The equation of state of the infinite-U Hubbard model on the diamond chain

Spin-½ electrons move on an infinite one-dimensional lattice with sites A, B and C in each cell, and the operators c are projected so that no site is doubly occupied. Each cell's bonds, with the far end's cell offset in brackets, are A–B, A–C, B–A(1), C–A(1). Coordination numbers are 4 for A, and 2 for B and C.

  H = −Σ_bonds t T_ij,

with T_ij = Σ_σ (c†_iσ c_jσ + h.c.) and n_i = n_i↑ + n_i↓. Here t = 1. Let e(n) be the ground-state energy per site at n electrons per site. What do bounds on it prove about the chemical potential, the charge gap at n = 1/3 and phase separation?

Bounds are rounded outwards (lower ones down, upper ones up), the lines' intercepts down and trial values Φ up. Percentages come from the printed numbers.

Lower bounds come from Anderson's argument. In a symmetry-averaged state equivalent terms have equal means, so one cell of H − μ Σ n_i has the same mean as any cluster operator h with the same total coefficient for each type of term. That mean is at least the lowest level of h over all particle numbers. The equivalent sites are B ~ C. The coefficients are optimized on the sites A0 B0 C0 A1 B1, and then on A0 B0 C0 A1 B1 C1 A2 B2 C2 A3, there with T_ij and S_i·S_j allowed on further pairs (S_i the spin at i), in 4 s a point. Sites are named by position, so B1 is site B of cell 1. Upper bounds are from matrix-product states of bond dimension up to 56. The gap between the two is given relative to the energy that the upper bound gains over uncorrelated sites, filled at random. These have energy 0.

At n = 1/3, with sites numbered from 1 as listed, the coefficients on five sites, at μ = −1.38, round to
  h = −1.43(T_12 + T_13)/2 − 2.05(T_24 + T_34)/2 − 0.52 T_45 + 0.54 n_1 + 0.84 n_4 + 2.39(n_2 + n_3)/2 + 0.37 n_5.
With 0, 1, 2, … electrons the lowest levels are about 0.00, −0.896, −0.894, −0.33, 1.35, 4.14. The proved minimum gives e ≥ [−0.8965 − 1.38]/3 ≥ −0.7589. A separate certificate, not shown, has less rounded coefficients, and its own minimum over all particle numbers gives −0.7582.

The table's other lower bounds, including all those on 10 sites, come from separate certificates that are not shown. Unless stated otherwise, what follows uses the better lower bound in each row. Each certificate holds at every density, as a line of slope μ below e(n).
n | lower bound, 5 sites | lower bound, 10 sites | upper bound | gap | the better bound's line
1/9 | −0.3144 | −0.3089 | −0.3011 | 2.6% | −0.0355 − 2.461n
1/6 | −0.4715 | −0.4412 | −0.4295 | 2.7% | −0.0584 − 2.297n
1/3 | −0.7582 | −0.6933 | −0.6756 | 2.6% | −0.4127 − 0.842n
4/9 | −0.8334 | −0.7410 | −0.7210 | 2.8% | −0.7082 − 0.074n
1/2 | −0.8284 | −0.7381 | −0.7214 | 2.3% | −0.8241 + 0.172n
2/3 | −0.7359 | −0.6769 | −0.6735 | 0.50% | −1.3603 + 1.025n
7/9 | −0.5882 | −0.5336 | −0.5197 | 2.7% | −1.6116 + 1.386n
5/6 | −0.4715 | −0.4356 | −0.4244 | 2.6% | −2.2398 + 2.165n
8/9 | −0.3144 | −0.3082 | −0.3001 | 2.7% | −2.4496 + 2.409n
Exactly, e(0) = 0.

Since e is convex, its slopes on either side of n lie between those of any chords to a lower and a higher density. The best chords give:
  n = 1/9: μ ≥ (−0.3089 − 0)/(1/9) ≥ −2.79 and μ ≤ (−0.4295 + 0.3089)/(1/18) ≤ −2.17
  n = 1/6: μ ≥ (−0.4412 + 0.3011)/(1/18) ≥ −2.53 and μ ≤ (−0.6756 + 0.4412)/(1/6) ≤ −1.40
  n = 1/3: μ ≥ (−0.6933 + 0.4295)/(1/6) ≥ −1.59 and μ ≤ (−0.7210 + 0.6933)/(1/9) ≤ −0.24
  n = 4/9: μ ≥ (−0.7410 + 0.6756)/(1/9) ≥ −0.59 and μ ≤ (−0.6735 + 0.7410)/(2/9) ≤ 0.31
  n = 1/2: μ ≥ (−0.7381 + 0.7210)/(1/18) ≥ −0.31 and μ ≤ (−0.6735 + 0.7381)/(1/6) ≤ 0.39
  n = 2/3: μ ≥ (−0.6769 + 0.7214)/(1/6) ≥ 0.26 and μ ≤ (−0.5197 + 0.6769)/(1/9) ≤ 1.42
  n = 7/9: μ ≥ (−0.5336 + 0.6735)/(1/9) ≥ 1.25 and μ ≤ (−0.4244 + 0.5336)/(1/18) ≤ 1.97
  n = 5/6: μ ≥ (−0.4356 + 0.5197)/(1/18) ≥ 1.51 and μ ≤ (−0.3001 + 0.4356)/(1/18) ≤ 2.44
  n = 8/9: μ ≥ (−0.3082 + 0.4244)/(1/18) ≥ 2.09
The charge gap at n = 1/3, the jump of the slope, is at most −0.24 + 1.59 = 1.35. Chords cannot show that it is positive.

If two densities coexist, e is linear between them. That rules out these pairs, and any that enclose them:
  0 and 1/6: mixed with weights 1/3 and 2/3, they have energy at least −0.2942, but e(1/9) ≤ −0.3011;
  1/9 and 1/3: mixed with weights 3/4 and 1/4, they have energy at least −0.4050, but e(1/6) ≤ −0.4295;
  1/6 and 4/9: mixed with weights 2/5 and 3/5, they have energy at least −0.6211, but e(1/3) ≤ −0.6756;
  1/3 and 2/3: mixed with weights 1/2 and 1/2, they have energy at least −0.6851, but e(1/2) ≤ −0.7214;
  1/2 and 7/9: mixed with weights 2/5 and 3/5, they have energy at least −0.6154, but e(2/3) ≤ −0.6735;
  2/3 and 5/6: mixed with weights 1/3 and 2/3, they have energy at least −0.5161, but e(7/9) ≤ −0.5197;
  7/9 and 8/9: mixed with weights 1/2 and 1/2, they have energy at least −0.4209, but e(5/6) ≤ −0.4244.

At a given μ the density minimizes e − μn. A line a + sn and a trial value Φ of e − μn then require a + (s − μ)n ≤ Φ.
  At μ = −1.5 the state with n = 1/6 reaches −0.1795, so n ≥ (−0.1795 + 0.0584)/(−2.297 + 1.5) ≥ 0.15 and n ≤ (−0.1795 + 0.4127)/(−0.842 + 1.5) ≤ 0.36.
  At μ = −0.5 the state with n = 1/3 reaches −0.5089, so n ≥ (−0.5089 + 0.4127)/(−0.842 + 0.5) ≥ 0.28 and n ≤ (−0.5089 + 0.7082)/(−0.074 + 0.5) ≤ 0.47.
  At μ = 0.5 the state with n = 2/3 reaches −1.0068, so n ≥ (−1.0068 + 0.8241)/(0.172 − 0.5) ≥ 0.55 and n ≤ (−1.0068 + 1.3603)/(1.025 − 0.5) ≤ 0.68.
  At μ = 1.5 the state with n = 7/9 reaches −1.6863, so n ≥ (−1.6863 + 1.3603)/(1.025 − 1.5) ≥ 0.68 and n ≤ (−1.6863 + 2.2398)/(2.165 − 1.5) ≤ 0.84.